One electron in H₄³⁺, with neighbouring nuclei 1.65 bohr apart

Nuclei of charges 1, 1, 1 and 1 are fixed with the last three 1.65 bohr from the first, along perpendicular axes. In atomic units and in the continuum, an electron has h = −∇²/2 − Σ Zₖ/rₖ. Bound its lowest level E.

Final and intermediate bounds are rounded outwards (lower ones down, upper ones up), with their coefficients and those of P rounded in the safe direction and distances between nuclei down. Gaps come from the printed bounds.

1. The united atom. With kinetic shares 1/4, 1/4, 1/4, 1/4, h is an average of atoms of charge 4, so E ≥ −4²/2 = −8.

2. One function on each nucleus. With K = (κ² − ∇²)/2, each 1/rₖ is K/κ on e^(−κrₖ) and at most K/(2κ) on its K-orthogonal complement (Coulomb Sturmians). In K's inner product their normalized overlap is S = (1 + κd)e^(−κd) at distance d. So h's nth level is at least −κ²/2 if Σ Zₖ + λₙ ≤ 2κ, where λₙ is the nth largest eigenvalue of SₖₗZₗ.
At κ = 2.58, S is at most 0.0745 (d = 1.65) and 0.0171 (d = 1.65√2), and λ₁ is at most the largest row sum with the weights 1, 0.66, 0.66, 0.66:
nucleus 1: 1 + 1.98·0.0745 ≤ 1.148
nuclei 2, 3 and 4: 1 + (0.0745 + 1.32·0.0171)/0.66 ≤ 1.148
As 4 + 1.148 ≤ 2·2.58, E ≥ −2.58²/2 ≥ −3.329.

3. Sharing between pairs of nuclei. Take a charge 1/3 from each end of 1–2, 1–3, 1–4 and a charge 1/3 from each end of 2–3, 2–4, 3–4, and share the kinetic energy in proportion to charge. That makes h an average of diatomics h′ with charges 2 and 2. Rounding a length down only lowers the lowest level of h′ (Lieb and Simon). Let R be a diatomic's length, and r₁ and r₂ the distances to its ends. Put ξ = (r₁ + r₂)/R, η = (r₂ − r₁)/R, x = η² and ψ = (ξ + c)^σ·e^(−pξ)P(x), with σ = 4R/(2p) − 1. Then h′ψ/ψ + 2p²/R² = (GP/P − f)/(2r₁r₂), where y = 1/(ξ + c),
f = σ[2pc + σ + 1 − 2(p(c² − 1) + cσ)y + (σ − 1)(c² − 1)y²] and GP = (1 − x)(p²P − 2P′ − 4xP″) + 4xP′.
By Barta's inequality, P > 0 and GP ≥ P·max f prove that h′ is at least −2p²/R². P comes from the power series, and a polynomial is nonnegative on [0, 1] if its coefficients' running sums are.
R = 1.65, p = 2.18: σ = 6.6/4.36 − 1 ≈ 0.51376, and c = 0.89 gives f ≤ 2.772 − 0.004y + 0.052y² ≤ 2.785 for 0 < y ≤ 1/1.89. P = 1 + 0.983x + 0.256x² + 0.032x³ has GP − 2.785P = 0.0014 + 0.0075542x − 0.0079548x² + 0.1903424x³ − 0.1520768x⁴, with running sums 0.0014, 0.0089542, 0.0009994, 0.1913418, 0.039265. So h′ ≥ −2·2.18²/1.65² ≥ −3.492.
R = 2.33, p = 2.86: σ = 9.32/5.72 − 1 ≈ 0.62937, and c = 0.9 gives f ≤ 4.266 − 0.028y + 0.045y² ≤ 4.266 for 0 < y ≤ 1/1.9. P = 1 + 1.95x + 0.93x² + 0.2x³ has GP − 4.266P = 0.0136 − 0.00808x + 0.289428x² + 1.575692x³ − 1.63592x⁴, with running sums 0.0136, 0.00552, 0.294948, 1.87064, 0.23472. So h′ ≥ −2·2.86²/2.33² ≥ −3.014.
Hence E ≥ −(1/2)·3.492 − (1/2)·3.014 = −3.253.

4. A trial state. Put (3 + 3s + s²)e^(−s) at the centre of charge, with s = 2.1r. Its kinetic energy is (3/22)·2.1², and its potential is 2.1·v(s), with v = 1/s − (1/s + 148/99 + 98s/99 + 4s²/11 + 2s³/27 + 2s⁴/297)e^(−2s).
Charge 1 at distance 1.65√(3/16): s ≤ 1.5004 and v ≥ 0.43020.
Charge 3 at distance 1.65√(11/16): s ≤ 2.8731 and v ≥ 0.31641.
So E ≤ (3/22)·2.1² − 2.1·(0.43020 + 3·0.31641) ≤ −2.295.

Result: −3.253 ≤ E ≤ −2.295. Relative to the trial state's total binding, 2.295, the gaps are 249% (united atom), 45.1% (Sturmians) and 41.7% (pairs of nuclei). A Gaussian basis gives −2.400 (uncertified), 0.853 above the lower bound and 0.105 below the upper. The nuclei repel by 3/1.65 + 3/(1.65√2) ≥ 3.103, so the total is at least −0.15, above the −1/2 of separated nuclei.

Second case. Nuclei of charges 1, 1, 1 and 1 are fixed with the last three 2 bohr from the first, along perpendicular axes.

1. The united atom. As in the last case.

2. One function on each nucleus.
At κ = 2.54, S is at most 0.0379 (d = 2) and 0.0063 (d = 2√2), and λ₁ is at most the largest row sum with the weights 1, 0.63, 0.63, 0.63:
nucleus 1: 1 + 1.89·0.0379 ≤ 1.072
nuclei 2, 3 and 4: 1 + (0.0379 + 1.26·0.0063)/0.63 ≤ 1.073
As 4 + 1.073 ≤ 2·2.54, E ≥ −2.54²/2 ≥ −3.226.

3. Sharing between pairs of nuclei. Take a charge 1/3 from each end of 1–2, 1–3, 1–4 and a charge 1/3 from each end of 2–3, 2–4, 3–4, and share the kinetic energy in proportion to charge. That makes h an average of diatomics h′ with charges 2 and 2. Rounding a length down only lowers the lowest level of h′ (Lieb and Simon).
R = 2, p = 2.53: σ = 8/5.06 − 1 ≈ 0.58103, and c = 0.896 gives f ≤ 3.553 − 0.025y + 0.049y² ≤ 3.554 for 0 < y ≤ 1/1.896. P = 1 + 1.42x + 0.51x² + 0.08x³ has GP − 3.554P = 0.0069 + 0.041698x + 0.162641x² + 0.323293x³ − 0.512072x⁴, with running sums 0.0069, 0.048598, 0.211239, 0.534532, 0.02246. So h′ ≥ −2·2.53²/2² ≥ −3.201.
R = 2.82, p = 3.33: σ = 11.28/6.66 − 1 ≈ 0.69369, and c = 0.9 gives f ≤ 5.333 + 0.012y + 0.041y² ≤ 5.351 for 0 < y ≤ 1/1.9. P = 1 + 2.86x + 1.87x² + 0.54x³ + 0.09x⁴ has GP − 5.351P = 0.0179 + 0.041494x + 0.215619x² + 0.002223x³ + 1.008405x⁴ − 0.998001x⁵, with running sums 0.0179, 0.059394, 0.275013, 0.277236, 1.285641, 0.28764. So h′ ≥ −2·3.33²/2.82² ≥ −2.789.
Hence E ≥ −(1/2)·3.201 − (1/2)·2.789 = −2.995.

4. A trial state. Put (3 + 3s + s²)e^(−s) at the centre of charge, with s = 1.9r. Its kinetic energy is (3/22)·1.9², and its potential is 1.9·v(s), with v = 1/s − (1/s + 148/99 + 98s/99 + 4s²/11 + 2s³/27 + 2s⁴/297)e^(−2s).
Charge 1 at distance 2√(3/16): s ≤ 1.6455 and v ≥ 0.41807.
Charge 3 at distance 2√(11/16): s ≤ 3.1508 and v ≥ 0.29625.
So E ≤ (3/22)·1.9² − 1.9·(0.41807 + 3·0.29625) ≤ −1.990.

Result: −2.995 ≤ E ≤ −1.990. Relative to the trial state's total binding, 1.990, the gaps are 302% (united atom), 62.1% (Sturmians) and 50.5% (pairs of nuclei). A Gaussian basis gives −2.100 (uncertified). The nuclei repel by 3/2 + 3/(2√2) ≥ 2.560, so the total is at least −0.435, above the −1/2 of separated nuclei.

Third case. Nuclei of charges 1, 1, 1 and 1 are fixed with the last three 3 bohr from the first, along perpendicular axes.

1. The united atom. As in the last case.

2. One function on each nucleus.
At κ = 2.51, S is at most 0.0046 (d = 3) and 0.0003 (d = 3√2), and λ₁ is at most the largest row sum with the weights 1, 0.6, 0.6, 0.6:
nucleus 1: 1 + 1.8·0.0046 ≤ 1.009
nuclei 2, 3 and 4: 1 + (0.0046 + 1.2·0.0003)/0.6 ≤ 1.009
As 4 + 1.009 ≤ 2·2.51, E ≥ −2.51²/2 ≥ −3.151.

3. A ball around each nucleus. For any vector field F, −∇² ≥ div F − F². Take F outward, of size Z(1 − x²) with x = r/a, in disjoint balls of radius a, and zero outside. In a ball that leaves the potential −W, with W ≤ Z²(1 − x²)²/2 + 2Zx/a + Σ Zₖ/(dₖ − ax), summed over the other nuclei at distances dₖ. That sum is convex, so it lies below its chord. The resulting quartic is convex for x ≥ 0.6, and below that x² − x⁴/2 ≥ 0.82x². Outside the balls the attraction is harmonic, so it peaks on a surface, where it's below W. Hence E ≥ −max W.
Nucleus 1, a = 1.5: the chord runs from 3/3 = 1 to 3/1.5 = 2, so
W ≤ 1.5 + 2.334x − x² + x⁴/2 ≤ max(1.5 + 0.6·2.334 − 0.36·0.82, 3.334) = 3.334.
Nuclei 2, 3 and 4, a = 1.5: the chord runs from 1/3 + 2/4.242 ≤ 0.8049 to 1/1.5 + 2/2.742 ≤ 1.397, so
W ≤ 1.3049 + 1.926x − x² + x⁴/2 ≤ max(1.3049 + 0.6·1.926 − 0.36·0.82, 2.7309) ≤ 2.731.
So E ≥ −3.334.

4. A trial state. Put e^(−s) at nucleus 1, with s = 1.04r. Its kinetic energy is (1/2)·1.04², and its potential is 1.04·v(s), with v = 1/s − (1/s + 1)e^(−2s).
Charge 1 at the centre: v = 1.
Charge 3 at distance 3: s = 3.12 and v ≥ 0.31793.
So E ≤ (1/2)·1.04² − 1.04·(1 + 3·0.31793) ≤ −1.491.

Result: −3.151 ≤ E ≤ −1.491. Relative to the trial state's total binding, 1.491, the gaps are 437% (united atom), 111% (Sturmians) and 124% (balls). A Gaussian basis gives −1.575 (uncertified). The nuclei repel by 3/3 + 3/(3√2) ≥ 1.707, so the total is at least −1.444, which doesn't exclude binding below −1/2.